Ground-state conditions that use the Hamiltonian: 7 electrons in 7 orbitals of Ti(CH₃)Cl₂ with its Ti–C bond stretched to 2.95 Å

Ti(CH₃)Cl₂, trigonal planar at the metal, with its Ti–C bond stretched from 2.13 to 2.95 Å. Bond lengths in Å: C–H3, C–H5 1.10. We keep 7 electrons in 7 atom-centred combinations of ROHF/def2-SVP orbitals of the doublet, and freeze the other 58. They are 1 = sp(C→H3), 2 = s(H3), 3 = sp(C→H5), 4 = s(H5), 5 = sd(Ti→C), 6 = sp(C→Ti), 7 = d(Ti).

H = Σ h_pq E_pq + ½ Σ (pq|rs)(E_pq E_rs − δ_qr E_ps), where E_pq = a_p†a_q + b_p†b_q, and a and b annihilate up and down electrons. Our bounds are for this finite model, defined by these rounded integrals, with h_pq = h_qp, (pq|rs) = (qp|rs) = (rs|pq) and all others zero. Repulsion integrals under 8 were replaced by their mean field. All energies are in millihartree.
h11 = −2874, h22 = −2214, h33 = −2874, h44 = −2213, h55 = −1600, h66 = −2628, h77 = −1745, h12 = −383, h13 = −114, h14 = −73, h16 = −68, h17 = 1, h23 = −73, h24 = −48, h25 = −30, h26 = −40, h34 = −383, h36 = −68, h37 = 2, h45 = −29, h46 = −41, h56 = −128, h57 = 43, h67 = 6
(11|11) = 786, (11|22) = 492, (11|33) = 636, (11|44) = 373, (11|55) = 200, (11|66) = 530, (11|77) = 171, (22|22) = 796, (22|33) = 373, (22|44) = 262, (22|55) = 166, (22|66) = 333, (22|77) = 147, (33|33) = 786, (33|44) = 492, (33|55) = 200, (33|66) = 531, (33|77) = 171, (44|44) = 796, (44|55) = 165, (44|66) = 333, (44|77) = 147, (55|55) = 320, (55|66) = 240, (55|77) = 393, (66|66) = 559, (66|77) = 210, (77|77) = 688
(12|12) = 16, (13|13) = 64, (16|16) = 48, (34|34) = 16, (36|36) = 48, (56|56) = 13, (57|57) = 19
(11|13) = 29, (11|14) = 19, (11|16) = 22, (11|34) = −21, (11|36) = −17, (11|46) = 14, (22|12) = 26, (22|13) = 24, (22|14) = 13, (22|16) = 16, (22|23) = −18, (22|25) = −8, (22|26) = −25, (22|36) = −18, (33|12) = −21, (33|13) = 29, (33|16) = −17, (33|23) = 19, (33|26) = 14, (33|36) = 22, (44|13) = 24, (44|14) = −18, (44|16) = −18, (44|23) = 13, (44|34) = 26, (44|36) = 16, (44|45) = −8, (44|46) = −25, (55|16) = 8, (55|36) = 8, (55|56) = 15, (55|57) = −25, (66|12) = −13, (66|13) = −14, (66|14) = 13, (66|16) = 26, (66|23) = 13, (66|26) = 15, (66|34) = −13, (66|36) = 26, (66|46) = 15, (66|56) = 10, (66|57) = −9, (66|67) = −8, (77|57) = −54, (77|67) = 21

We want to raise a lower bound on the energy E of the lowest doublet by using that it is an eigenstate, and not just any state. The variational 2-RDM (two-electron reduced density matrix) lower bound, or bootstrap, is a semidefinite program. Its unknowns are the one- and two-body moments (expectation values), and it minimizes ⟨H⟩ under conditions that the true state meets. The moments that it finds, the minimizer, need not be those of any state. They can be taken real, and averaged over spin rotations. For an open shell, averaging over rotations makes the program smaller but the bound weaker. They obey the sum rules ⟨N⟩ = 7, ⟨E_pq N⟩ = 7⟨E_pq⟩ and ⟨S²⟩ = ¾. The usual conditions are ⟨O†O⟩ ≥ 0 for every O that removes two electrons (the P condition), adds two (Q) or moves one (G), and each splits into a singlet and a triplet block by the spin of O. We first tried the removal and attachment conditions below on top of P, Q and G, with thresholds just under the exact ones, but together they closed under 1% of the gap. So, to give them more to do, we start with P alone. At each step we try further conditions, going on to larger ones, up to a limit, if none gains much. We shortlist them by their results, and from that list keep the cheapest that gains at least nine tenths as much as the best.

For orbital 1, say, α1 = a1†a1, β1 = b1†b1, α1′ = 1 − α1, n1 = E11, m1 = 2 − n1, q1 = n1 − 1, S1 is its spin, and s1 projects on single occupation. A configuration lists the number of electrons in each orbital. The upper bound comes from a trial state, here the lowest doublet eigenvector, at −11181.733. Its main configurations, with their weights rounded down, are 1111111 20.0%, 1111021 12.1%, 2011111 9.3%, 1120111 9.3%, 1102111 5.0%, 0211111 5.0%. Numbers are computed in floating point unless they are called proved. Proved bounds are rounded outwards. Unproved energies and gains can be off by 1 in their last digit, as we round them so that they add up. Working uses the printed numbers, an expectation value given without working uses the unrounded moments, and a 0 may be a small number rounded.

If O takes the state into sectors whose energies are all at least E + Δ, then ⟨O†[H, O]⟩ ≥ Δ⟨O†O⟩. With O a combination of single annihilators (removal) or creators (attachment), this is a matrix condition on the two-body moments, as in the extended Koopmans theorem.

We need proved thresholds Δ. The trial state proves E ≤ −11181.732, and P, Q and G prove these bounds on the neighbouring sectors, all rounded outwards.
Removing an electron gives a singlet, at least −10859.706, or a triplet, at least −10861.307. So removal energies are at least −10861.307 − (−11181.732) ≥ 320.
Adding an electron gives a singlet, at least −11133.990, or a triplet, at least −11089.174. So attachment energies are at least −11133.990 − (−11181.732) ≥ 47.

Step 1. P alone gives −13924.245, which leaves a gap of 2742.512. We show a few of the moments, rounded, in units of 10⁻³. We mostly pick ones that differ a lot from the trial state's, or that a test below depends on.
moment | meaning | trial state | minimizer
q6 | excess electrons in sp(C→Ti) | 300 | −937
q7 | excess electrons in d(Ti) | −1 | 2421
s6 | sp(C→Ti) singly occupied | 593 | 62
s7 | d(Ti) singly occupied | 998 | 3421
q3q7 | excess electrons in sp(C→H5) times excess electrons in d(Ti) | 0 | 4006
E31 | an electron from sp(C→H3) to sp(C→H5) | −15 | 1320
E32 | an electron from s(H3) to sp(C→H5) | 3 | 727
Against the trial state, the minimizer changes the terms of H that move no electrons by −2726.63. Among the others, it saves most on moving an electron from sp(C→H3) to sp(C→H5) (−302.68), then an electron from s(H3) to sp(C→H5) (−105.36), then an electron from sp(C→H3) to s(H5) (−105.32).

The largest Δ at which each condition holds in the trial state is 331 for removal and 86 for attachment, and in the minimizer 750 and −556. That leaves out the eigenvectors of the right-hand side's matrix with eigenvalues under 0.0001.

At each step we search separately for broken removal and attachment inequalities, and reserve up to two numbered tests for them in this step, and up to one in each later step, even if other kinds of test promise more. To find the other numbered tests, we scan thousands of simple inequalities at the minimizer, and pick a few that it breaks, favouring short ones with a large estimated gain.

(1) This tests the energy of adding an electron to sp(C→Ti), with O = a6†. We write out the commutator's largest terms, with the moments as plain numbers, and add the others last.
⟨O†[H, O]⟩ = ⟨105 q7 − 252.75 + 252.75 q6 − 105 q6q7 + 116.75 q5 − 116.75 q5q6 + 166.5 q4 + …⟩ = 105(2.4212) − 252.75 + 252.75(−0.9375) − 105(−2.1347) + 116.75(−0.926) − 116.75(0.864) + 166.5(−0.5997) + 108.82 ≈ −211.35
⟨O†O⟩ = ⟨½ − ½ q6⟩ = 0.9687
With Δ = 47, ⟨O†[H, O]⟩ − Δ⟨O†O⟩ = −211.35 − 47(0.9687) ≈ −256.88, which is impossible. The trial state gives 34.48.

(2) An odd number of electrons in sp(C→H5) and sd(Ti→C) leaves a net spin. With Y = q3 − q5 − 2 q7 + 3 and T = S3 + S5, Y + 2Tz is odd, so its square is at least 1, and averaging over rotations gives 3Y² + 4T² ≥ 3.
⟨Y²⟩ = ⟨15 + 6 q3 − 6 q5 − 12 q7 − s3 − s5 − 4 s7 − 2 q3q5 − 4 q3q7 + 4 q5q7⟩ = 15000 + 6(320) − 6(−926) − 12(2421) − 1320 − 74 − 4(3421) − 2(−230) − 4(4006) + 4(−2492) = −47186
⟨T²⟩ = ⟨¾ s3 + ¾ s5 + 2 S3·S5⟩ = ¾(1320) + ¾(74) + 2(−19) = 1007.5
⟨3Y² + 4T² − 3⟩ = 3(−47186) + 4(1007.5) − 3000 = −140528, which is impossible. The trial state gives 37014.

Erdahl's T2 condition is ⟨O†O + OO†⟩ ≥ 0 for any sum O of products of a creator followed by two annihilators. The three-body terms cancel. Braces limit O to some orbitals. Three sets in braces give the orbitals for each of O's three factors. Doublet or quartet limits O to that spin. We can ask that a few orbitals have a positive reduced density matrix, with only the electron numbers and spins that the other orbitals can complete. Its higher moments are new unknowns, shared with any other condition on those orbitals.
A condition's cost is its number of Lagrange multipliers: one for an equation or inequality, and r(r + 1)/2 for each spin block with r rows, which makes 3724 for P, Q and G. Its least eigenvalue is that of its matrix at the current minimizer, in the moments' units, with a row for each distinct product of operators. Its gain is the rise in the bound when we add it and solve again. A density matrix has a row for each allowed state. Higher moments are chosen to make the least eigenvalue as large as possible, even where kept conditions share them.
To search for good orbitals for a type of condition, we estimate the gains of many choices, solve with up to three of the most promising, and list the best. Other candidates may just take the orbitals of a numbered test. In all we solve with 14 conditions, and list 11.
condition | cost | least eigenvalue | gain
(1) alone | 1 | – | 137.739
attachment energies ≥ 47 | 28 | – | 487.937
removal energies ≥ 320 | 28 | – | 0.000
quartet T2 on {1,3,7} | 45 | −3106 | 490.300
T2 on {7}†{1,3,4}{1,3,4} | 51 | −7206 | 909.846
density matrix of {3,5,7} | 105 | −206 | 760.461
(2) for every choice of orbitals | 210 | – | 633.245
triplet Q | 231 | −778 | 1357.737
singlet Q | 406 | −2498 | 2034.378
triplet G | 1225 | −4251 | 2056.318
singlet G | 1225 | −8742 | 2654.827
We keep singlet G, and the gap falls to 87.685.

Step 2.
moment | meaning | trial state | minimizer
q7 | excess electrons in d(Ti) | −1 | 270
S3·S4 | spin correlation of sp(C→H5) and s(H5) | −435 | −525
S5·S6 | spin correlation of sd(Ti→C) and sp(C→Ti) | −435 | −94
E42 | an electron from s(H3) to s(H5) | 16 | 198
E65n6 | an electron from sd(Ti→C) to sp(C→Ti), times electrons in sp(C→Ti) | 637 | 232

(3) This tests the energy of removing an electron from sd(Ti→C) and sp(C→Ti), with O = 3 b5 − b6.
⟨O†[H, O]⟩ = ⟨1417.5 s5 − 660.5 − 1830.75 q7 − 669 E65m5 − 1725.75 q5q7 − 573.5 q5 + 1177.5 E65n6 + …⟩ = 1417.5(0.502) − 660.5 − 1830.75(0.2703) − 669(0.4843) − 1725.75(−0.1777) − 573.5(−0.492) + 1177.5(0.2321) + 268.6 ≈ 362.96
⟨O†O⟩ = ⟨5 + (9/2) q5 + ½ q6 − 3 E65⟩ = 1.3162
With Δ = 320, ⟨O†[H, O]⟩ − Δ⟨O†O⟩ = 362.96 − 320(1.3162) ≈ −58.22, which is impossible. The trial state gives 53.2. Mixing in 58.22/111.42 ≈ 52% of the trial state would repair it, so alone it can close at most that much of the gap.

(4) An odd number of electrons in sp(C→H5) and s(H5) leaves a net spin. With Y = q3 + q4 − 2 q7 + 1 and T = S3 + S4, Y + 2Tz is odd, so 3Y² + 4T² ≥ 3.
⟨Y²⟩ = ⟨7 + 2 q3 + 2 q4 − 4 q7 − s3 − s4 − 4 s7 + 2 q3q4 − 4 q3q7 − 4 q4q7⟩ = 7000 + 2(131) + 2(−72) − 4(270) − 559 − 608 − 4(902) + 2(−353) − 4(39) − 4(−16) = 465
⟨T²⟩ = ⟨¾ s3 + ¾ s4 + 2 S3·S4⟩ = ¾(559) + ¾(608) + 2(−525) ≈ −175
⟨3Y² + 4T² − 3⟩ = 3(465) + 4(−175) − 3000 = −2305, which is impossible. The trial state gives 56.

The stability condition is ⟨[O†, [H, O]]⟩ ≥ 0 for every combination O of the E_pq, which keeps N and S and so can't lower the energy.
We solve with 15 conditions, and list 11.
condition | cost | least eigenvalue | gain
(4) alone | 1 | – | 10.836
(3) alone | 1 | – | 0.744
attachment energies ≥ 47 | 28 | – | 0.328
removal energies ≥ 320 | 28 | – | 0.896
quartet T2 on {1,2,4} | 45 | −230 | 18.338
(4) for every choice of orbitals | 105 | – | 11.508
triplet Q | 231 | −234 | 44.596
T2 on {1,2,3,4,6}†{4}{1,2} | 265 | −427 | 45.619
singlet Q | 406 | −222 | 57.735
stability condition | 1225 | – | 0.000
triplet G | 1225 | −608 | 70.446
The last addition has cut the gain of attachment energies ≥ 47 from 487.937 to 0.328. We keep triplet G, and the gap falls to 17.239.

Step 3.
moment | meaning | trial state | minimizer
q5 | excess electrons in sd(Ti→C) | −297 | −477
q7 | excess electrons in d(Ti) | −1 | 190
S5·S6 | spin correlation of sd(Ti→C) and sp(C→Ti) | −435 | −298
E63² | a pair from sp(C→H5) to sp(C→Ti) | −5 | −47
E65q7 | an electron from sd(Ti→C) to sp(C→Ti), times excess electrons in d(Ti) | 0 | 166

(5) X = −q5 − q6, or 2 less the electrons in sd(Ti→C) and sp(C→Ti), takes integer values, so X² ≥ X.
⟨X⟩ = ⟨−q5 − q6⟩ = −(−477) − 301 = 176
⟨X²⟩ = ⟨2 − s5 − s6 + 2 q5q6⟩ = 2000 − 490 − 643 + 2(−409) = 49
⟨½X(X − 1)⟩ = ½(49) − ½(176) = −63.5, which is impossible. The trial state gives 4.3.

(6) This tests the amplitude for moving an electron from sd(Ti→C) to sp(C→Ti) with the T2 operators u = E67a7 and v = E57a7, writing (u,v) for ⟨u†v + vu†⟩.
(u,u) = ⟨½ − ½ s7 − ½ q6q7⟩ = 500 − ½(950) − ½(66) = −8, which is already impossible
(v,v) = ⟨½ − ½ s7 − ½ q5q7⟩ = 500 − ½(950) − ½(−111) = 80.5
(u,v) = ⟨−½ E65q7⟩ = −½(166) = −83
For O = 2u + v, (O,O) = 4(−8) + 80.5 + 4(−83) = −283.5, which is impossible. The trial state gives 10.1.

We solve with 11 conditions, and list 9.
condition | cost | least eigenvalue | gain
(5) alone | 1 | – | 4.489
(6) alone | 1 | – | 5.828
T2 on {5,6}†{7}{7} | 3 | −58 | 5.831
removal energies ≥ 320 | 28 | – | 0.000
attachment energies ≥ 47 | 28 | – | 0.000
quartet T2 on {5,6,7} | 45 | −11 | 0.683
T2 on {5,6}†{7}{5,6,7} | 65 | −61 | 8.290
triplet Q | 231 | −0.66 | 0.006
singlet Q | 406 | −171 | 10.658
We keep singlet Q, and the gap falls to 6.581.

Step 4. The unit is now 10⁻⁴.
moment | meaning | trial state | minimizer
q6q7 | excess electrons in sp(C→Ti) times excess electrons in d(Ti) | −17 | 83
S5·S7 | spin correlation of sd(Ti→C) and d(Ti) | 526 | 835
S6·S7 | spin correlation of sp(C→Ti) and d(Ti) | −591 | −924
E76 | an electron from sp(C→Ti) to d(Ti) | 7 | −232
E65q7 | an electron from sd(Ti→C) to sp(C→Ti), times excess electrons in d(Ti) | −1 | 279
Against the trial state, the minimizer changes the terms of H that move no electrons by −11.85. Among the others, it saves most on moving an electron from sp(C→Ti) to d(Ti) (−1.13), then an electron from sp(C→H3) to sp(C→H5) (−0.43), then a pair from sp(C→H5) to sp(C→Ti) (−0.40).

(7) An orbital that is empty or doubly occupied acts as a spin ½ (Anderson's pseudospin), which adding a pair flips. W = ¼[(n6 − 1)(n7 − 1) − (E67² + E76²)] is a product of the pseudospins of sp(C→Ti) and d(Ti). It is ¼ or −¾ if neither is singly occupied, and otherwise 0. So W ≤ ¼(1 − s7).
⟨¼(1 − s7) − W⟩ = ⟨¼ − ¼ s7 − ¼ q6q7 + ½ E76²⟩ = 2500 − ¼(9890) − ¼(83) + ½(−39) = −12.75, which is impossible. The trial state gives 3.4. So alone it can close at most 12.75/16.15 ≈ 79% of the gap.

T2′ extends T2 by letting each of its two squares add its own single annihilators, on any of the same orbitals, to O.
(8) This tests the amplitude for moving an electron from sd(Ti→C) to sp(C→Ti) with the T2′ operators u = b6†a7b7, v = b5†a7b7 and w = β7′a7.
(u,u) = ⟨β6′α7β7 + β6α7′β7′⟩ = ⟨½ − ½ s7 − ½ q6q7⟩ = 5000 − ½(9890) − ½(83) = 13.5
(v,v) = ⟨β5′α7β7 + β5α7′β7′⟩ = ⟨½ − ½ s7 − ½ q5q7⟩ = 5000 − ½(9890) − ½(−157) = 133.5
(w,w) = ⟨α7β7′ + α7′β7′⟩ = ⟨½ − ½ q7⟩ = 5000 − ½(72) = 4964
(u,v) = ⟨b6†b5 − b6†b5α7 − b6†b5β7⟩ = ⟨−½ E65q7⟩ = −½(279) = −139.5
(u,w) = ⟨−b7†b6α7⟩ = ⟨−½ E76n7⟩ = −½(−538) = 269
(v,w) = ⟨−b7†b5α7⟩ = ⟨−½ E75n7⟩ = −½(−194) = 97
For O = 13u + 8v − w, (O,O) = 169(13.5) + 64(133.5) + 4964 + 208(−139.5) − 26(269) − 16(97) = −21772.5, which is impossible. The trial state gives 5125. So alone it can close at most 21772.5/26897.5 ≈ 81% of the gap.

T1 is like T2, but for products of three annihilators.
We solve with 22 conditions, and list 12. From a long list like this one we also drop some at random, but never the best of all.
condition | cost | least eigenvalue | gain
(7) alone | 1 | – | 0.072
(8) alone | 1 | – | 0.567
density matrix of {6,7} | 15 | −12 | 0.248
attachment energies ≥ 47 | 28 | – | 0.000
removal energies ≥ 320 | 28 | – | 0.000
quartet T2 on {5,6,7} | 45 | −80 | 0.354
T2 on {5,6}†{7}{5,6,7} | 65 | −139 | 1.559
density matrix of {5,6,7} | 105 | −12 | 2.300
(8) for every choice of orbitals | 210 | – | 0.567
T1 on {4,5,6,7} | 220 | −126 | 2.175
triplet Q | 231 | −5.8 | 0.010
T2′ on {5,6,7} | 606 | −164 | 2.015
We keep the density matrix of {5,6,7}, and the gap falls to 4.281.

Step 5.
moment | meaning | trial state | minimizer
S1·S2 | spin correlation of sp(C→H3) and s(H3) | −4352 | −4406
S1·S6 | spin correlation of sp(C→H3) and sp(C→Ti) | 138 | 240
S5·S7 | spin correlation of sd(Ti→C) and d(Ti) | 526 | 684
S6·S7 | spin correlation of sp(C→Ti) and d(Ti) | −591 | −813
E76 | an electron from sp(C→Ti) to d(Ti) | 7 | −75

(9) This tests the amplitude for moving two electrons from s(H3) to sp(C→H3) and sp(C→Ti) with the T2 operators u = b1†a1a2, v = b2†a1a6 and w = b6†a2a6.
(u,u) = ⟨α1β1′α2 + α1′β1α2′⟩ = ⟨½ s1 + ⅔ S1·S2⟩ = ½(5886) + ⅔(−4406) ≈ 5.7
(v,v) = ⟨α1β2′α6 + α1′β2α6′⟩ = ⟨¼ − ¼ q1q2 + ¼ q1q6 − ¼ q2q6 + ⅓ S1·S2 + ⅓ S1·S6 + ⅓ S2·S6⟩ = 2500 − ¼(−4103) + ¼(4) − ¼(−15) + ⅓(−4406) + ⅓(240) + ⅓(−253) = 2057.5
(w,w) = ⟨α2α6β6′ + α2′α6′β6⟩ = ⟨½ s6 + ⅔ S2·S6⟩ = ½(5993) + ⅔(−253) ≈ 2828
(u,v) = ⟨−a6†b1†b2a2⟩ = ⟨−½ E12E62⟩ = −½(142) = −71
(u,w) = ⟨a1†b6†b1a6⟩ = ⟨−⅔ S1·S6⟩ = −⅔(240) = −160
(v,w) = ⟨−a1†b6†b2a2⟩ = ⟨−½ E12E62⟩ = −½(142) = −71
For O = 20u + v + w, (O,O) = 400(5.7) + 2057.5 + 2828 + 40(−71) + 40(−160) + 2(−71) = −2216.5, which is impossible. The trial state gives 3945.

We solve with 23 conditions, and list 12.
condition | cost | least eigenvalue | gain
(9) with any coefficients | 6 | −6.5 | 0.107
removal energies ≥ 320 | 28 | – | 0.000
attachment energies ≥ 47 | 28 | – | 0.000
density matrix of {1,2,6} | 105 | −1.8 | 0.385
T2 on {1,2,3,4}†{1,2}{1,2} | 146 | −13 | 0.145
T1 on {4,5,6,7} | 220 | −3.5 | 0.006
triplet Q | 231 | −4.0 | 0.053
quartet T2 on {1,2,3,4} | 300 | −18 | 0.567
T2′ on {1,2,6} | 606 | −19 | 0.282
T1 on {1,2,3,4,6} | 875 | −21 | 1.469
quartet T2 on {1,2,3,4,6} | 1275 | −21 | 1.476
T2 on {1,3,6}†{1,3,6}{2,3,4} | 1626 | −16 | 0.767
We keep T1 on {1,2,3,4,6}, and the gap falls to 2.812.

How much does the threshold matter? The least attachment energy, from the sectors' lowest eigenvalues, is 51.8. We impose the attachment condition with several thresholds, valid or not.
Δ | bound at the start | with our other additions
−3 | −13501.790 | −11184.545
47 | −13436.308 | −11184.545
91 | −13375.641 | −11184.358
116 | −13342.379 | −11173.053
186 | −13257.881 | over 100 above the trial state
From Δ = 116 on, a result lies above the trial state's −11181.733. So a threshold that is only guessed can give a false bound.

Our five additions cost 3836. Leaving out each addition in turn would lose 28.066, 4.992, 0.825, 1.731 and 1.469. For comparison, P, Q and G leave 6.571 alone, or 0.104 with all of T2′.

For the member of the multiplet with Sz = S, which S₊ annihilates, instead of the average over rotations, P, Q and G alone would cost 10675 and leave an energy gap of 3.739.

For the conditions that we kept, the Lagrange multipliers write H as a constant plus terms with nonnegative expectation values (a sum-of-squares certificate, too long to print). Rounding them and the trial state, checking in exact arithmetic and rounding the result outwards proves −11184.545 ≤ E ≤ −11181.732.
Evaluating the certificate in the trial state shows where the remaining gap is, rounded so as to add up: 0.207 in P, 0.973 in singlet G, 0.642 in triplet G, 0.192 in singlet Q, 0.179 in the density matrix of {5,6,7} and 0.619 in T1 on {1,2,3,4,6}.